Adding strictly correlated electrons to 8 sites of a simple cubic lattice

A finite lattice model has any number of electrons, at most two per site. The sites are A (0,0,0), B (1,0,0), C (0,1,0), D (2,1,0), E (2,2,0), F (1,3,0), G (2,1,1), H (3,1,1). The Coulomb pair energy 120/r is rounded to w = 120, 85, 69, 60, 54, 49, 42, 40, 38, 36 at squared distances r² = 1, 2, 3, 4, 5, 6, 8, 9, 10, 11. A pair on one site has w = 360. For 0 ≤ x ≤ 1 the mean occupations are ρ = A 1, B 1.2, C 0.9, D 1.2, E 1.2, F x, G 0.1 + x, H 0.6. A plan is a mixture of configurations (lists of occupied sites) with these means, and V(x) is the least mean repulsion of any plan.

The pair energies are
    A   B   C   D   E   F   G   H
A 360 120 120  54  42  38  49  36
B     360  85  85  54  40  69  49
C         360  60  54  54  54  38
D             360 120  54 120  85
E                 360  85  85  69
F                     360  49  40
G                         360 120
H                             360

Lower bounds. For a potential u on the sites, let c be the least of repulsion minus summed u over the 6561 configurations. Averaging over a plan gives V(x) ≥ c + Σ u_i ρ_i(x), a line of slope u_F + u_G. Each u below is optimal at the stated x, and a configuration that attains c is in brackets.
1. At x = 0, u = (493, 753, 453, 748, 699, 308, 446, 346) has c = 1824 − 4245 = −2421 (ABBCDEH) and Σuρ = 3792.9 + 754x, so V ≥ 1371.9 + 754x.
2. At x = 1, u = (580, 862, 561, 922, 869, 445, 855, 506) has c = 2790 − 6462 = −3672 (ABBCDEFGH) and Σuρ = 4657.6 + 1300x, so V ≥ 985.6 + 1300x.
3. Lines 1 and 2 cross at x ≈ 0.71, where u = (544, 824, 512, 855, 771, 365, 583, 448) has c = 2304 − 5278 = −2974 (ABBCDEFG) and Σuρ = 4271.9 + 948x, so V ≥ 1297.9 + 948x.
4. Lines 1 and 3 cross at x ≈ 0.38, where u = (499, 766, 465, 777, 712, 320, 510, 397) has c = 1824 − 4382 = −2558 (ABBCDEH) and Σuρ = 3912.7 + 830x, so V ≥ 1354.7 + 830x.
5. Lines 2 and 3 cross at x ≈ 0.89, where u = (547, 827, 515, 867, 803, 394, 595, 451) has c = 2713 − 5784 = −3071 (ABBCDEEG) and Σuρ = 4337 + 989x, so V ≥ 1266 + 989x.
6. Lines 1 and 4 cross at x ≈ 0.23, where u = (499, 762, 465, 773, 708, 320, 471, 362) has c = 1824 − 4331 = −2507 (ABBCDEH) and Σuρ = 3873.4 + 791x, so V ≥ 1366.4 + 791x.
7. Lines 3 and 4 cross at x ≈ 0.48, where u = (530, 800, 499, 820, 755, 360, 553, 437) has c = 2175 − 5001 = −2826 (ABBCDEFH) and Σuρ = 4146.6 + 913x, so V ≥ 1320.6 + 913x.
8. Lines 3 and 5 cross at x ≈ 0.78, where u = (544, 824, 512, 864, 780, 374, 592, 448) has c = 2304 − 5314 = −3010 (ABBCDEFG) and Σuρ = 4294.4 + 966x, so V ≥ 1284.4 + 966x.
9. Lines 2 and 5 cross at x ≈ 0.90, where u = (580, 862, 561, 917, 864, 440, 850, 501) has c = 2713 − 6360 = −3647 (ABBCDEEG) and Σuρ = 4642.1 + 1290x, so V ≥ 995.1 + 1290x.
10. Lines 1 and 6 cross at x ≈ 0.15, where u = (492, 753, 456, 764, 699, 311, 462, 362) has c = 1824 − 4279 = −2455 (ABBCDEH) and Σuρ = 3825 + 773x, so V ≥ 1370 + 773x.
11. Lines 4 and 7 cross at x ≈ 0.41, where u = (530, 800, 499, 811, 746, 351, 544, 428) has c = 2175 − 4965 = −2790 (ABBCDEFH) and Σuρ = 4118.7 + 895x, so V ≥ 1328.7 + 895x.
12. Lines 3 and 7 cross at x ≈ 0.65, where u = (543, 813, 512, 838, 760, 365, 566, 437) has c = 2304 − 5210 = −2906 (ABBCDEFG) and Σuρ = 4215.8 + 931x, so V ≥ 1309.8 + 931x.

Upper bounds. At both ends, and wherever the highest line changes, a plan attains it:
x = 0: 0.4 ABCDEH + 0.2 ABCDDE + 0.1 ABBCDEH + 0.1 ABBDEE + 0.1 ABCDEEH + 0.1 ABCDEG costs 0.4·1071 + 0.2·1473 + 0.1·1824 + 0.1·1724 + 0.1·1770 + 0.1·1171 = 1371.9.
Lines 1 and 10, x = 1.9/19 = 0.1: 0.2 ABCDDE + 0.2 ABCDEEH + 0.2 ABCDEG + 0.2 ABCDEH + 0.1 ABBCDEH + 0.1 ABBDEFH costs 0.2·1473 + 0.2·1770 + 0.2·1171 + 0.2·1071 + 0.1·1824 + 0.1·1679 = 1447.3.
Lines 10 and 6, x = 3.6/18 = 0.2: 0.3 ABCDEG + 0.2 ABCDEEH + 0.1 ABBCDEH + 0.1 ABBDEFH + 0.1 ABCDDE + 0.1 ABCDDEH + 0.1 ABCDEFH costs 0.3·1171 + 0.2·1770 + 0.1·1824 + 0.1·1679 + 0.1·1473 + 0.1·1835 + 0.1·1382 = 1524.6.
Lines 6 and 4, x = 11.7/39 = 0.3: 0.2 ABCDDEH + 0.2 ABCDEEH + 0.2 ABCDEFG + 0.2 ABCDEG + 0.1 ABBCDEH + 0.1 ABBDEFH costs 0.2·1835 + 0.2·1770 + 0.2·1491 + 0.2·1171 + 0.1·1824 + 0.1·1679 = 1603.7.
Lines 4 and 11, x = 26/65 = 0.4: 0.3 ABCDEFG + 0.2 ABCDDEH + 0.2 ABCDEEH + 0.1 ABBCDEH + 0.1 ABBDEFG + 0.1 ABCDEGH costs 0.3·1491 + 0.2·1835 + 0.2·1770 + 0.1·1824 + 0.1·1792 + 0.1·1568 = 1686.7.
Lines 11 and 7, x = 8.1/18 = 0.45: 0.25 ABCDEFG + 0.2 ABCDDEH + 0.15 ABCDEEH + 0.15 ABCDEGH + 0.1 ABBCDEFH + 0.1 ABBDEFG + 0.05 ABCDEEG costs 0.25·1491 + 0.2·1835 + 0.15·1770 + 0.15·1568 + 0.1·2175 + 0.1·1792 + 0.05·1886 = 1731.45.
Lines 7 and 12, x = 10.8/18 = 0.6: 0.3 ABCDEFGH + 0.2 ABCDDEH + 0.2 ABCDEEG + 0.1 ABBCDEFH + 0.1 ABBDEFG + 0.1 ABCDEFG costs 0.3·1928 + 0.2·1835 + 0.2·1886 + 0.1·2175 + 0.1·1792 + 0.1·1491 = 1868.4.
Lines 12 and 3, x = 11.9/17 = 0.7: 0.4 ABCDEFGH + 0.2 ABCDEEG + 0.1 ABBCDEFG + 0.1 ABBDEFG + 0.1 ABCDDEFH + 0.1 ABCDDEH costs 0.4·1928 + 0.2·1886 + 0.1·2304 + 0.1·1792 + 0.1·2200 + 0.1·1835 = 1961.5.
Lines 3 and 8, x = 13.5/18 = 0.75: 0.4 ABCDEFGH + 0.2 ABCDEEG + 0.15 ABCDDEFH + 0.1 ABBCDEFG + 0.05 ABBDEFG + 0.05 ABBDEFGH + 0.05 ABCDDEG costs 0.4·1928 + 0.2·1886 + 0.15·2200 + 0.1·2304 + 0.05·1792 + 0.05·2240 + 0.05·1970 = 2008.9.
Lines 8 and 5, x = 18.4/23 = 0.8: 0.4 ABCDEFGH + 0.2 ABCDEEG + 0.1 ABBCDEFG + 0.1 ABBDEFGH + 0.1 ABCDDEFG + 0.1 ABCDDEFH costs 0.4·1928 + 0.2·1886 + 0.1·2304 + 0.1·2240 + 0.1·2344 + 0.1·2200 = 2057.2.
Lines 5 and 9, x = 270.9/301 = 0.9: 0.6 ABCDEFGH + 0.2 ABCDDEFG + 0.1 ABBCDEEG + 0.1 ABBDEEFG costs 0.6·1928 + 0.2·2344 + 0.1·2713 + 0.1·2592 = 2156.1.
Lines 9 and 2, x = 9.5/10 = 0.95: 0.45 ABCDEFGH + 0.2 ABCDDEFG + 0.1 ABBCDEFGH + 0.1 ABBDEEFG + 0.05 ABCDEEFG + 0.05 ABCDEEGH + 0.05 ABCDEFGG costs 0.45·1928 + 0.2·2344 + 0.1·2790 + 0.1·2592 + 0.05·2291 + 0.05·2352 + 0.05·2277 = 2220.6.
x = 1: 0.4 ABCDEFGH + 0.2 ABCDDEFG + 0.1 ABBCDEFGH + 0.1 ABBDEEFG + 0.1 ABCDEEFGH + 0.1 ABCDEFGG costs 0.4·1928 + 0.2·2344 + 0.1·2790 + 0.1·2592 + 0.1·2797 + 0.1·2277 = 2285.6.
Mixing neighbouring plans attains it in between, so V is exact throughout. Its greatest sag below its end-to-end chord is 51.72, and relative to that the largest gap was 122% with 2 lines, 23% with 3, 11% with 4 to 6, 1.8% with 7 to 9 and 1.7% with 10 or 11.

At a kink two potentials are optimal, so their difference stops a combination of counts n from fluctuating:
x | slope | in every optimal plan
0.1 | 754 → 773 | 16n(DGH) + 3n(CF) − n(A) = 34, and also n(CF) = 1
0.2 | 773 → 791 | 9n(BCDEFG) + 7n(A) = 52
0.3 | 791 → 830 | 39n(G) + 35n(H) + 4n(BDE) = 51, and also n(GH) = 1
0.4 | 830 → 895 | 34n(BCDEG) + 31n(AFH) = 232
0.45 | 895 → 913 | n(DEFGH) = 4
0.6 | 913 → 931 | 18n(D) + 13n(ABCG) + 5n(EF) = 80, and also n(DEF) = 3
0.7 | 931 → 948 | 17n(DG) + 11n(BEH) + n(A) = 68, and also n(DG) = 2
0.75 | 948 → 966 | n(DEFG) = 4
0.8 | 966 → 989 | 23n(E) + 20n(F) + 3n(ABCDGH) = 61, and also n(EF) = 2
0.9 | 989 → 1290 | 255n(G) + 61n(E) + 50n(DH) + 46n(CF) + 35n(B) + 33n(A) = 576, and also n(G) = 1
0.95 | 1290 → 1300 | n(DEFGH) = 5
For any bias b between 989 and 1290, V(x) − bx is least at x = 0.9. Of the slope's overall rise of 546, the kinks where the total number is sharp carry 65 at x = 0.4 (seven electrons) and 301 at x = 0.9 (eight electrons).